Boundary terms in a cluster bound for the spinless model with two repulsions on the chain at n = 1/2

Spinless fermions move on an infinite one-dimensional lattice. The bonds are of two types:
  α: j–(j+1), with t = 1, V = 6
  β (farther pairs): j–(j+2), with t = 0, V = 3
Each site has four bonds.

  H = Σ_bonds [−t T_ij + V q_i q_j],

with T_ij = c†_i c_j + h.c. and q_i = n_i − ½. There are n = 1/2 fermions per site, and e is the ground-state energy per site.

Take 6 consecutive sites, numbered 1 to 6. Which equalities between the means of equivalent operators raise its lower bound on e most, starting from equal weights?

Bounds are rounded outwards (lower ones down, upper ones up). Gaps and percentages come from the printed numbers.

Averaging a ground state over the lattice's symmetries keeps its energy and gives equivalent terms equal means. So if a cluster operator h has the same total coefficient, for each type of term, as one cell of H, then e = ⟨h⟩, which is at least the lowest level λ of h over all sectors of particle number. Particle–hole symmetry makes a chemical potential unnecessary. A cluster's means refer to the lowest state of h, or to a mixture if there are several. The cluster has the bonds α 12 23 34 45 56, β 13 24 35 46. Equal weights give
  h = −0.2(T_12 + T_23 + T_34 + T_45 + T_56) + 1.2(q_1 q_2 + q_2 q_3 + q_3 q_4 + q_4 q_5 + q_5 q_6) + 0.75(q_1 q_3 + q_2 q_4 + q_3 q_5 + q_4 q_6),
and e ≥ −1.5521. The largest sector has 20 states. Some of the means that should agree are (uncertified)
  T_12 0.966, T_23 0.201, T_34 0.939;
  q_1 q_2 −0.238, q_2 q_3 0.020, q_3 q_4 −0.227.

Upper bounds come from trial states. Uncorrelated sites, filled at random, have energy 0. A Hartree–Fock state with about equal densities on all sites gives e ≤ −1.3023. Matrix-product states of bond dimension 16 and 40 give e ≤ −1.3232 and −1.3234. A gap is the distance from a lower bound to −1.3234, relative to the energy 1.3234 gained over the uncorrelated sites.

If operators F and G are equivalent in the lattice, a multiple of F − G may be added to h, and the best one forces ⟨F⟩ = ⟨G⟩. Below, operators are averaged over the permutations generated by (1 6)(2 5)(3 4). For the five types of operator whose means disagree most, among simple ones on up to three orbitals, imposing just the most violated relation gives
  T_12 − T_23, with mean 0.765: e ≥ −1.4101;
  q_2 q_3 − q_1 q_2, with mean 0.258: e ≥ −1.3981;
  T_25 − T_14, with mean 0.157: e ≥ −1.5419;
  q_1 T_24 − q_2 T_35, with mean 0.076: e ≥ −1.5346;
  q_1 q_4 − q_2 q_5, with mean 0.033: e ≥ −1.5502.
Each step below makes such trials and keeps the best, reoptimizing all coefficients.
step | F | G | ⟨F⟩, ⟨G⟩ before | both after | lower bound | its rise as a share of the starting gap
1 | q_2 q_3 | q_1 q_2 | 0.020, −0.238 | −0.139 | −1.3981 | 67%
2 | T_25 | T_14 | −0.151, −0.378 | −0.296 | −1.3822 | 7.0%
3 | T_23 | T_12 | 0.657, 0.634 | 0.646 | −1.3815 | 0.3%
4 | q_2 T_46 | q_1 T_35 | −0.066, −0.070 | −0.068 | −1.3814 | 0.04%

Steps 2 and 4 bring in operators that h did not contain. Rounded to three decimals, the final certificate adds to h
  1.112(q_2 q_3 − q_1 q_2) + 0.139(T_25 − T_14) + 0.052(T_23 − T_12) + 0.034(q_2 T_46 − q_1 T_35).
With 0, 1, 2, … fermions the lowest levels are about 2.25, −0.21, −1.344, −1.381, −1.344, −0.21, 2.25. The proved minimum gives e ≥ −1.3814.

Optimizing the weights of H's terms imposes 5 relations and gives −1.3814. Whole families add next to nothing to that. The trials were of T_ij, q_i q_j and q_k T_ij, alone and in combination.

The gap 0.0580 of the best bound splits among the terms of H by the difference of their uncertified means:
term | coefficient per site | mean in the bound | in the best trial state | part of the gap
T_ij on α bonds | −1 | 0.6459 | 0.6022 | 0.044
q_i q_j on α bonds | 6 | −0.1293 | −0.1278 | 0.009
q_i q_j on β bonds | 3 | 0.0135 | 0.0152 | 0.005

Result: −1.3814 ≤ e ≤ −1.3234, a gap of 4.4%. The lower bound comes from step 4, as worked above. The best mean-field energy found, −1.3023, is too high by 0.0211 to 0.0791.